Ground-state phase diagram of the 3-state Potts model on the Shastry–Sutherland lattice

The infinite Shastry–Sutherland lattice has sites (1,−2), (−2,−1), (2,1), (−1,2), repeated with periods (6,0) and (0,6), with metric R² = x² + y². Each site has one of 3 colours s, and H = Σ J δ(sᵢ, sⱼ), counting each pair once, with couplings labelled by symmetry class.

class | R² | example | pairs per site
1 | 8 | (4,−1) to (2,1) | 1/2
2 | 10 | (2,1) to (−1,2) | 2
7 | 58 | (−5,−2) to (2,1) | 2

Bound the ground-state energy per site, E₀, for all real J₁, J₂ and J₇.

With spatial averages P = ⟨δ(sᵢ, sⱼ)⟩, the energy per site is E = (1/2)J₁P₁ + 2J₂P₂ + 2J₇P₇. An inequality that holds in every state of a small cluster can be averaged over all the cluster's symmetry images. That makes it a linear constraint on these moments in any configuration, periodic or not. Below, a, b, c, … are the values on a cluster's sites, in order, and brackets give the classes of their pairs.

On the triangle a (2,1), b (−1,2), c (1,4) [bc in class 1; ab, ac in 2], weights −1, 1, 1 give ⟨Σ N²⟩ = 3 + 2P₁ − 4P₂ ≥ 1, or L₁ = 1 + P₁ − 2P₂ ≥ 0. Here N is the total weight of the sites of one colour, and 3 integers with a given sum have the least Σ N² when as equal as possible.
On the 4-site cluster a (1,−2), b (2,1), c (5,2), d (−2,5) [ab, bc in 2; ac, bd in a further class 4, with R² = 32; ad, cd in 7], weights 1, −1, 1, 1 give ⟨Σ N²⟩ = 4 − 4P₂ + 4P₇ ≥ 1+1, or L₂ = 1 − 2P₂ + 2P₇ ≥ 0.
On the sites of L₂, weights 1, 1, 1, −1 give ⟨Σ N²⟩ = 4 + 4P₂ − 4P₇ ≥ 1+1, or L₃ = 1 + 2P₂ − 2P₇ ≥ 0.
On a (−2,−1), b (1,−2), c (2,1), d (5,2) [ab, bc, cd in 2; da in 7], one of a = b, b = c, c = d, d ≠ a must fail. Their failure rates obey 3(1 − P₂) + (P₇) ≥ 1, or L₄ = 2 − 3P₂ + P₇ ≥ 0.
On a (2,1), b (−5,−2), c (−2,5), d (1,−2) [da in 2; ab, bc, cd in 7], one of a = b, b = c, c = d, d ≠ a must fail. Their failure rates obey 3(1 − P₇) + (P₂) ≥ 1, or L₅ = 2 + P₂ − 3P₇ ≥ 0.
On (1,−2), (2,1), (−2,5) [ab in 2; bc in 4; ac in 7], weights 1, 1, −1 give ⟨Σ N²⟩ = 3 + 2P₂ − 2P₇ − 2P₄ ≥ 1, or 1 + P₂ − P₇ − P₄ ≥ 0. On the rhombus a (1,−2), b (4,−1), c (2,1), d (5,2) [bc in 1; ab, ac, bd, cd in 2; ad in 4], unit weights give ⟨Σ N²⟩ = 4 + 2P₁ + 8P₂ + 2P₄ ≥ 4+1+1, or −1 + P₁ + 4P₂ + P₄ ≥ 0. Adding these two cancels P₄ and leaves L₆ = P₁ + 5P₂ − P₇ ≥ 0.

These, with the obvious P₁ ≥ 0, 1 − P₁ ≥ 0, P₂ ≥ 0 and P₇ ≥ 0, enclose a polytope with 13 vertices. As E is linear, its least value at a vertex bounds E₀ from below.

vertex | k with Lₖ = 0 | P₁ | P₂ | P₇ | E
I | 1, 4, 5 | 1 | 1 | 1 | (J₁ + 4J₂ + 4J₇)/2
II | – | 1 | 0 | 0 | J₁/2
III | 1, 2, 4 | 1/2 | 3/4 | 1/4 | (J₁ + 6J₂ + 2J₇)/4
IV | 2 | 1 | 1/2 | 0 | (J₁ + 2J₂)/2
V | 3 | 1 | 0 | 1/2 | (J₁ + 2J₇)/2
VI | 3, 6 | 1/2 | 0 | 1/2 | (J₁ + 4J₇)/4
VII | 1, 5 | 0 | 1/2 | 5/6 | (3J₂ + 5J₇)/3
VIII | 1, 2 | 0 | 1/2 | 0 | J₂
IX | 3, 5 | 0 | 1/4 | 3/4 | (J₂ + 3J₇)/2
X | 6 | 0 | 0 | 0 | 0
XI | 2, 4 | 1 | 3/4 | 1/4 | (J₁ + 3J₂ + J₇)/2
XII | 3, 5 | 1 | 1/4 | 3/4 | (J₁ + J₂ + 3J₇)/2
XIII | 3, 6 | 0 | 1/8 | 5/8 | (J₂ + 5J₇)/4

Periodic structures realize these:
I: colour 1 everywhere.
II: colour 1 where x ≡ 1 mod 2; otherwise colour 2 (4-site cell).
III: colour 1 where y ≡ 1, 2, 10, 11 mod 12; otherwise colour 2 (8-site cell).
IV: colour 1 where x − y ≡ 0, 2, 7 mod 9; colour 2 for 1, 3, 5; otherwise colour 3 (12-site cell).
V: colour 1 where y ≡ 1, 8 mod 9; colour 2 for 5, 7; otherwise colour 3 (12-site cell).
VI: colour 1 where x − y ≡ 0, 1, 8 mod 9; colour 2 for 5, 6, 7; otherwise colour 3 (12-site cell).
VII: colour 1 where y ≡ 1, 4, 5, 8, 11, 16 mod 18; otherwise colour 2 (12-site cell).
VIII: colour 1 where y ≡ 1, 2 mod 9; colour 2 for 7, 8; otherwise colour 3 (12-site cell).
IX: colour 1 where 3x − y ≡ 1, 8 mod 9; colour 2 for 2, 4; otherwise colour 3 (12-site cell).
X: colour 1 where y ≡ 1, 5 mod 9; colour 2 for 4, 8; otherwise colour 3 (12-site cell).
XI: colour 1 where x − y ≡ 1, 3, 5, 7, 9, 11 mod 24; otherwise colour 2 (16-site cell).
XII: colour 1 where x − y ≡ 1, 5, 7, 11, 15, 21 mod 24; otherwise colour 2 (16-site cell).
XIII: colour 1 where 3x − 5y ≡ 1, 7, 29, 35 mod 36; colour 2 for 17, 23, 25, 31; otherwise colour 3 (24-site cell).

As all 13 are realized, the bound is always exact. A realized vertex is a ground state wherever no adjacent vertex (in brackets) is lower, for example:
VII: 3J₁ + 6J₂ + 2J₇ ≥ 0 (I), J₇ ≤ 0 (VIII), 3J₂ + J₇ ≤ 0 (IX).
VIII: J₁ + 2J₂ + 2J₇ ≥ 0 (III), J₁ ≥ 0 (IV), J₇ ≥ 0 (VII), J₂ ≤ 0 (X).
IX: 3J₂ + J₇ ≥ 0 (VII), J₁ ≥ 0 (XII), J₂ + J₇ ≤ 0 (XIII).
X: J₁ ≥ 0 (II), J₁ + 4J₇ ≥ 0 (VI), J₂ ≥ 0 (VIII), J₂ + 5J₇ ≥ 0 (XIII).
XI: J₂ + 3J₇ ≥ 0 (I), J₁ ≤ 0 (III), J₂ + J₇ ≤ 0 (IV).
XII: 3J₂ + J₇ ≥ 0 (I), J₂ + J₇ ≤ 0 (V), J₁ ≤ 0 (IX).
XIII: J₁ ≥ J₂ + J₇ (VI), J₂ + J₇ ≥ 0 (IX), J₂ + 5J₇ ≤ 0 (X).

The last table starts from the box in which each moment has its own range, and admits the Lₖ by cluster size. It counts the region's vertices and those that a structure realizes. The searches whose results were kept took 0.08 s, with candidate clusters and inequalities already listed.

inequalities | vertices | realized | relative volume
none | 8 | 3 | 1.93
up to 3 sites | 8 | 4 | 1.44
up to 4 sites | 13 | 13 | 1.00